Tsirelson's bound for a Bell operator with 4 + 3 observables

Hermitian operators Aᵢ on one system and Bⱼ on another all square to 1. Let E₀ be the least mean of H over all such operators and all states. Does the bound for numbers ±1 still hold?
  (a) H = A₁(B₁ + B₂) + A₂(B₁ + B₂ + B₃) + A₃(B₁ − B₂ + B₃) + A₄(B₁ − B₃)
  (b) H = A₁(B₁ + B₂) + A₂(2B₁ + B₂ − B₃) + A₃(2B₁ − 2B₂ + B₃) + A₄(B₁ + 2B₃)
  (c) H = A₁(2B₁ + B₂) + A₂(2B₁ − B₂ + B₃) + A₃(B₁ + 2B₂ − B₃) + A₄(B₁ + B₃)
  (d) H = A₁(B₁ + B₂) + A₂(2B₁ − B₂ − B₃) + A₃(B₁ + 2B₂ + 2B₃) + A₄(2B₁ + 2B₃)

Bounds are rounded outwards (lower ones down, upper ones up). Percentages come from the rounded numbers as printed.

(a) Write H = Σ AᵢCᵢ. With numbers ±1, the best A's give −Σ|Cᵢ|, and B₁ = 1 loses nothing. The signs of the B's give Σ|Cᵢ| = 6 for +++, 6 for ++−, 4 for +−+, 4 for +−−. So classically H ≥ −6.

For operators, with braces for anticommutators,
  C₁² = 2 + {B₁, B₂}
  C₂² = 3 + {B₁, B₂} + {B₁, B₃} + {B₂, B₃}
  C₃² = 3 − {B₁, B₂} + {B₁, B₃} − {B₂, B₃}
  C₄² = 2 − {B₁, B₃}
Weights are chosen roughly in proportion to 1/√⟨Cᵢ²⟩ at a numerical minimum of ⟨H⟩. The anticommutators cancel or fit into squares: W = 2C₁² + 2C₂² + 3C₃² + 4C₄² = 27 + {B₁, B₂} + {B₁, B₃} − {B₂, B₃} = 30 − [(B₁ − B₂ − B₃)²] ≤ 30. As ⟨AᵢCᵢ⟩² ≤ ⟨Cᵢ²⟩, Cauchy–Schwarz gives ⟨H⟩² ≤ (1/2 + 1/2 + 1/3 + 1/4)·30 = 95/2, and E₀ ≥ −√190/2 ≥ −6.8921.

In a singlet, spin components along unit vectors a and b have the mean product −a·b, so an Aᵢ along Cᵢ gives minus its length. With Pauli matrices Z and X, take B₁ = Z, B₂ = (4/5)Z + (3/5)X, B₃ = (5/13)Z − (12/13)X. Then
  C₁ = (9/5)Z + (3/5)X, of length 3√10/5
  C₂ = (142/65)Z − (21/65)X, of length √20605/65
  C₃ = (38/65)Z − (99/65)X, of length √11245/65
  C₄ = (8/13)Z + (12/13)X, of length 4√13/13
and ⟨H⟩ ≤ −6.8465, which breaks the classical bound.

Hence −6.8921 ≤ E₀ ≤ −6.8465, a gap of 5.4% of the trial state's violation of the classical bound (6.8465 − 6 = 0.8465).

(b) The signs of the B's give Σ|Cᵢ| = 8 for +++, 8 for ++−, 8 for +−+, 6 for +−−. So classically H ≥ −8.

For operators,
  C₁² = 2 + {B₁, B₂}
  C₂² = 6 + 2{B₁, B₂} − 2{B₁, B₃} − {B₂, B₃}
  C₃² = 9 − 4{B₁, B₂} + 2{B₁, B₃} − 2{B₂, B₃}
  C₄² = 5 + 2{B₁, B₃}
Then W = 5C₁² + 3C₂² + 2C₃² + 3C₄² = 61 + 3{B₁, B₂} + 4{B₁, B₃} − 7{B₂, B₃} = 78 − [(1/2)(2B₁ − 3B₂ − 4B₃)² + (1/2)(B₂ + 2B₃)²] ≤ 78. So ⟨H⟩² ≤ (1/5 + 1/3 + 1/2 + 1/3)·78 = 533/5, and E₀ ≥ −10.3248.

Take B₁ = Z, B₂ = X, B₃ = (3/5)Z − (4/5)X. Then
  C₁ = Z + X, of length √2
  C₂ = (7/5)Z + (9/5)X, of length √130/5
  C₃ = (13/5)Z − (14/5)X, of length √365/5
  C₄ = (11/5)Z − (8/5)X, of length √185/5
and ⟨H⟩ ≤ −10.2358, which breaks the classical bound.

Hence −10.3248 ≤ E₀ ≤ −10.2358, a gap of 4.0% of the trial state's violation of the classical bound (10.2358 − 8 = 2.2358).

(c) The signs of the B's give Σ|Cᵢ| = 9 for +++, 7 for ++−, 9 for +−+, 3 for +−−. So classically H ≥ −9.

For operators,
  C₁² = 5 + 2{B₁, B₂}
  C₂² = 6 − 2{B₁, B₂} + 2{B₁, B₃} − {B₂, B₃}
  C₃² = 6 + 2{B₁, B₂} − {B₁, B₃} − 2{B₂, B₃}
  C₄² = 2 + {B₁, B₃}
Then W = 3C₁² + 2C₂² + 2C₃² + 4C₄² = 47 + 6{B₁, B₂} + 6{B₁, B₃} − 6{B₂, B₃} = 65 − [6(B₁ − B₂ − B₃)²] ≤ 65. So ⟨H⟩² ≤ (1/3 + 1/2 + 1/2 + 1/4)·65 = 1235/12, and E₀ ≥ −10.1448.

Take B₁ = Z, B₂ = (1/2)Z + (√3/2)X, B₃ = (1/2)Z − (√3/2)X. Then
  C₁ = (5/2)Z + (√3/2)X, of length √7
  C₂ = 2Z − √3 X, of length √7
  C₃ = (3/2)Z + (3√3/2)X, of length 3
  C₄ = (3/2)Z − (√3/2)X, of length √3
and ⟨H⟩ = −3 − √3 − 2√7 ≤ −10.0235, which breaks the classical bound.

Hence −10.1448 ≤ E₀ ≤ −10.0235, a gap of 12% of the trial state's violation of the classical bound (10.0235 − 9 = 1.0235).

(d) The signs of the B's give Σ|Cᵢ| = 11 for +++, 5 for ++−, 7 for +−+, 7 for +−−. So classically H ≥ −11.

For operators,
  C₁² = 2 + {B₁, B₂}
  C₂² = 6 − 2{B₁, B₂} − 2{B₁, B₃} + {B₂, B₃}
  C₃² = 9 + 2{B₁, B₂} + 2{B₁, B₃} + 4{B₂, B₃}
  C₄² = 8 + 4{B₁, B₃}
Then W = 5C₁² + 6C₂² + 2C₃² + 3C₄² = 88 − 3{B₁, B₂} + 4{B₁, B₃} + 14{B₂, B₃} = 118 − [(B₁ + 3B₂ − 4B₃)² + 2(B₂ − B₃)²] ≤ 118. So ⟨H⟩² ≤ (1/5 + 1/6 + 1/2 + 1/3)·118 = 708/5, and E₀ ≥ −11.8996.

Take B₁ = Z, B₂ = (3/5)Z + (4/5)X, B₃ = (4/5)Z + (3/5)X. Then
  C₁ = (8/5)Z + (4/5)X, of length 4√5/5
  C₂ = (3/5)Z − (7/5)X, of length √58/5
  C₃ = (19/5)Z + (14/5)X, of length √557/5
  C₄ = (18/5)Z + (6/5)X, of length 6√10/5
and ⟨H⟩ ≤ −11.8269, which breaks the classical bound.

Hence −11.8996 ≤ E₀ ≤ −11.8269, a gap of 8.8% of the trial state's violation of the classical bound (11.8269 − 11 = 0.8269).